Stability against breakup of a negative biexciton with hole masses 3 and 2 and electron masses 10, 5 and 1 in a plane

Five point charges move in a continuous plane, with H = Σ pᵢ²/2mᵢ + Σᵢ<ⱼ qᵢqⱼ/rᵢⱼ and ħ = 1. Particles 1 to 5 have charges −1, −1, +1, +1, −1 and masses 10, 5, 3, 2, 1. E is the bottom of the spectrum, at zero total momentum. Labels such as 13 name groups of particles. Is there a bound state, and by how much?

All bounds are rounded outwards (lower ones down, upper ones up). Percentages come from the printed numbers and, except the first trial function's, are rounded down.

By the HVZ theorem the continuum starts at the lowest breakup into two fragments. A trial energy proves binding only against lower bounds on those. A fragment with no attraction counts as 0, and a pair with attraction −g/r and ν = 1/mᵢ + 1/mⱼ has −2g²/ν. Triples are bounded below by a verified local energy (Barta) or by their pairs, and quadruples by a splitting into triples. Upper bounds come from Gaussians or from their own breakups. Rounded outwards:
13: g = 1, ν = 13/30, energy [−4.6154, −4.6153]
14: g = 1, ν = 0.6, energy [−3.3334, −3.3333]
23: g = 1, ν = 8/15, energy −3.75
24: g = 1, ν = 0.7, energy [−2.8572, −2.8571]
35: g = 1, ν = 4/3, energy −1.5
45: g = 1, ν = 1.5, energy [−1.3334, −1.3333]
123: [−4.9070, −4.8737], at least 5.5% below its pair 13
124: [−3.6518, −3.6218], at least 8.6% below its pair 14
134: [−4.7093, −4.6803], at least 1.4% below its pair 13
135: [−4.6244, −4.6153], not shown to be below its pair 13
145: [−3.3468, −3.3333], not shown to be below its pair 14
234: [−3.8547, −3.8326], at least 2.2% below its pair 23
235: [−3.7579, −3.7500], not shown to be below its pair 23
245: [−2.8660, −2.8572], not shown to be below its pair 24
345: [−1.6479, −1.6325], at least 8.8% below its pair 35
1234: [−9.7872, −8.1008]
1235: [−5.1669, −4.8737]
1245: [−3.9305, −3.6218]
1345: [−6.8809, −6.1013]
2345: [−6.0260, −5.2678]

The breakups are:
fragments | their charges | energy
1234 + 5 | 0, −1 | [−9.7872, −8.1008]
245 + 13 | −1, 0 | [−7.4814, −7.4725]
135 + 24 | −1, 0 | [−7.4816, −7.4724]
235 + 14 | −1, 0 | [−7.0913, −7.0833]
145 + 23 | −1, 0 | [−7.0968, −7.0833]
123 + 45 | −1, 0 | [−6.2404, −6.2070]
1345 + 2 | 0, −1 | [−6.8809, −6.1013]
2345 + 1 | 0, −1 | [−6.0260, −5.2678]
124 + 35 | −1, 0 | [−5.1518, −5.1218]
1235 + 4 | −2, +1 | [−5.1669, −4.8737]
134 + 25 | +1, −2 | [−4.7093, −4.6803]
234 + 15 | +1, −2 | [−3.8547, −3.8326]
1245 + 3 | −2, +1 | [−3.9305, −3.6218]
345 + 12 | +1, −2 | [−1.6479, −1.6325]
125 + 34 | −3, +2 | 0
The lowest is 1234 + 5.

A first trial function is exp(−Σ aᵢⱼrᵢⱼ²), with a₁₃ = 8.3, a₁₄ = 0.029, a₂₃ = 0.037, a₂₄ = 3.2, a₃₅ = 0.0060, a₄₅ = 0.0047 and the rest zero. Its kinetic energy is Σaν ≈ (8.3 × 13/30 + 0.029 × 0.6 + 0.037 × 8/15 + 3.2 × 0.7 + 0.0060 × 4/3 + 0.0047 × 1.5) ≈ 5.89. Each ⟨1/r⟩ is √(2π/Ω), where Ω is the pair's resistance in a network of conductances aᵢⱼ: Ω₁₂ = 14.68, Ω₁₃ = 0.1202, Ω₁₄ = 14.70, Ω₁₅ = 96.37, Ω₂₃ = 14.66, Ω₂₄ = 0.3108, Ω₂₅ = 98.20, Ω₃₄ = 14.68, Ω₃₅ = 96.29, Ω₄₅ = 98.07. The potential energy is 0.6542 − 7.230 − 0.6538 + 0.2553 − 0.6547 − 4.496 + 0.2529 + 0.6542 − 0.2554 − 0.2531 ≈ −11.73. The total, about −5.84, is 40% short of −9.7872.

Sums of such Gaussians, with every aᵢⱼ locally optimized as a random search adds terms, under a growing cap on their widths, give in ball arithmetic the upper bounds U. Margins are relative, and rounded down.
Gaussians | U | margin below −9.7872 | below −8.1008 (no proof) | seconds
1 | −5.85 | −40.3% | −27.8% | 0.06
4 | −7.22 | −26.3% | −10.9% | 0.3
12 | −7.78 | −20.6% | −3.97% | 0.8
35 | −8.0612 | −17.7% | −0.489% | 1.8
100 | −8.1016 | −17.3% | 0.00987% | 4.5
300 | −8.1051 | −17.2% | 0.0530% | 25

The best U is 0.0043 below the fragments' own upper bound, but two upper bounds prove nothing. Binding stays unproved until 1234 + 5 can be shown to lie above −8.1051. A separate splitting of H into triples gives E ≥ −10.988, so the binding energy is at most 2.89.

In the last trial state (⟨1/r⟩ is rounded so as to raise the energy, and ⟨r⟩ is uncertified):
pairs | qᵢqⱼ | ⟨1/r⟩ | ⟨r⟩ | ⟨r⟩ of the pair alone
12 | +1 | 3.2662 | 0.449 | –
13 | −1 | 7.3773 | 0.290 | 0.217
14 | −1 | 4.9312 | 0.414 | 0.300
15 | +1 | 0.044818 | 37.1 | –
23 | −1 | 5.3771 | 0.387 | 0.267
24 | −1 | 4.9282 | 0.397 | 0.350
25 | +1 | 0.044675 | 37.1 | –
34 | +1 | 3.1385 | 0.505 | –
35 | −1 | 0.045161 | 37.1 | 0.667
45 | −1 | 0.045410 | 37.1 | 0.750